A one-dimensional cluster ABC with contact forces

The real line holds one particle A of mass 1, one particle B of mass 1 and one particle C of mass 3. H = Σpᵢ²/2mᵢ + Σgᵢⱼδ(xᵢ − xⱼ) over three pairs (ħ = 1), where g(AB) = 1, g(AC) = −1 and g(BC) = −2. Is ABC stable, and where is the bottom E of its spectrum?

Decimal bounds, including those on the margin of stability, are rounded outwards (lower ones down, upper ones up). Percentages come from the printed bounds.

A pair of reduced mass μ has the cusp exp(−κ|x|), with κ = −μg: κ(AB) = −1 × 1/2 = −1/2, κ(AC) = 1 × 3/4 = 3/4 and κ(BC) = 2 × 3/4 = 3/2. So AC is bound at −½ × 3/4 × 1 = −3/8 and BC is bound at −½ × 3/2 × 2 = −3/2.

Hall–Post: the internal kinetic energy is the sum of the pairs' relative ones with weights (mᵢ + mⱼ)/5, and each weight divides that pair's energy. Dropping the AB repulsion leaves E ≥ −(3/8)/(4/5) − (3/2)/(4/5) = −75/32 ≥ −2.3438.

Barta: E is at least the least Hψ/ψ of any positive ψ. The product ψ of the three cusps cancels every δ, and decays in each gap at the rate a = Σκ of the pairs spanning it. With vᵢ = −∂ᵢ ln ψ/mᵢ, the three orderings up to reflection have
ordering | a | v | Hψ/ψ = −Σ½mv² | probability
ABC | 1/4, 9/4 | −1/4, −2, 3/4 | −1/32 − 2 − 27/32 = −23/8 | 2/7
ACB | 1/4, 1 | −1/4, −1/4, 1 | −1/32 − 3/32 − 1/2 = −5/8 | 9/14
BAC | 1, 9/4 | −1, −5/4, 3/4 | −1/2 − 25/32 − 27/32 = −17/8 | 1/14
The least value, in ABC, proves E ≥ −23/8 = −2.8750. The probabilities go as 1/Πa, and averaging gives E ≤ −11/8 = −1.3750.

The v need not be a gradient. Squaring ∂ᵢ + mᵢvᵢ proves E ≥ −max Σ½mv² whenever the separation speeds of two neighbours, before and after their exchange, add up to at least −2g: −2 for AB, 2 for AC and 4 for BC. The optimum rounds to this, with v reversed and negated in mirror images.
ordering | v | Σ½mv²
ABC | −0.16, −1.49, 0.55 | 1.5766
ACB | −0.47, −0.37, 1.59 | 1.57985
BAC | −0.6, −1.27, 0.63 | 1.5818
In ACB, for instance, AC has 0.1 + 1.9 = 2 with CAB and CB has 1.96 + 2.04 = 4 with ABC. Hence E ≥ −1.5818.

For an upper bound, let the rate in a gap depend freely on the two groups that it separates: a = 0.19 for A–BC, 1.4 for B–AC and 1.8 for C–AB.
ordering | probability | v | Σ½mv² | contacts Σga
ABC | 0.4130 | −0.19, −1.61, 0.6 | 1.854 | 0.19 − 3.6 = −3.41
ACB | 0.5310 | −0.19, −121/300, 1.4 | 1.242 | −0.19 − 2.8 = −2.99
BAC | 0.0560 | −1.4, −0.4, 0.6 | 1.600 | 1.4 − 1.8 = −0.4
The unrounded entries give E ≤ −1.5034, and sums of 3, 8 and 24 such functions give −1.5155, −1.5309 and −1.5320 (0.34 s).

Against E ≤ −1.5320, relative gaps are 53% for Hall–Post, 88% for Barta and 3.0% for the unrounded v, whose bound is −1.5787 (4 ms). Dropping the AB repulsion lowers that to −1.895. Uncertified, the optimum's multipliers (and the trial state) give probability 0.452 (0.501) to ACB, 0.434 (0.425) to ABC and 0.114 (0.074) to BAC, while ⟨δ⟩ is 0.14 (0.17) for AB, 0.43 (0.29) for AC and 1.43 (1.47) for BC.

Thresholds are −3/2 for A + BC, −3/8 for B + AC and 0 for C + AB. So ABC is stable, by at least 0.0320 and at most 0.0787, against A + BC.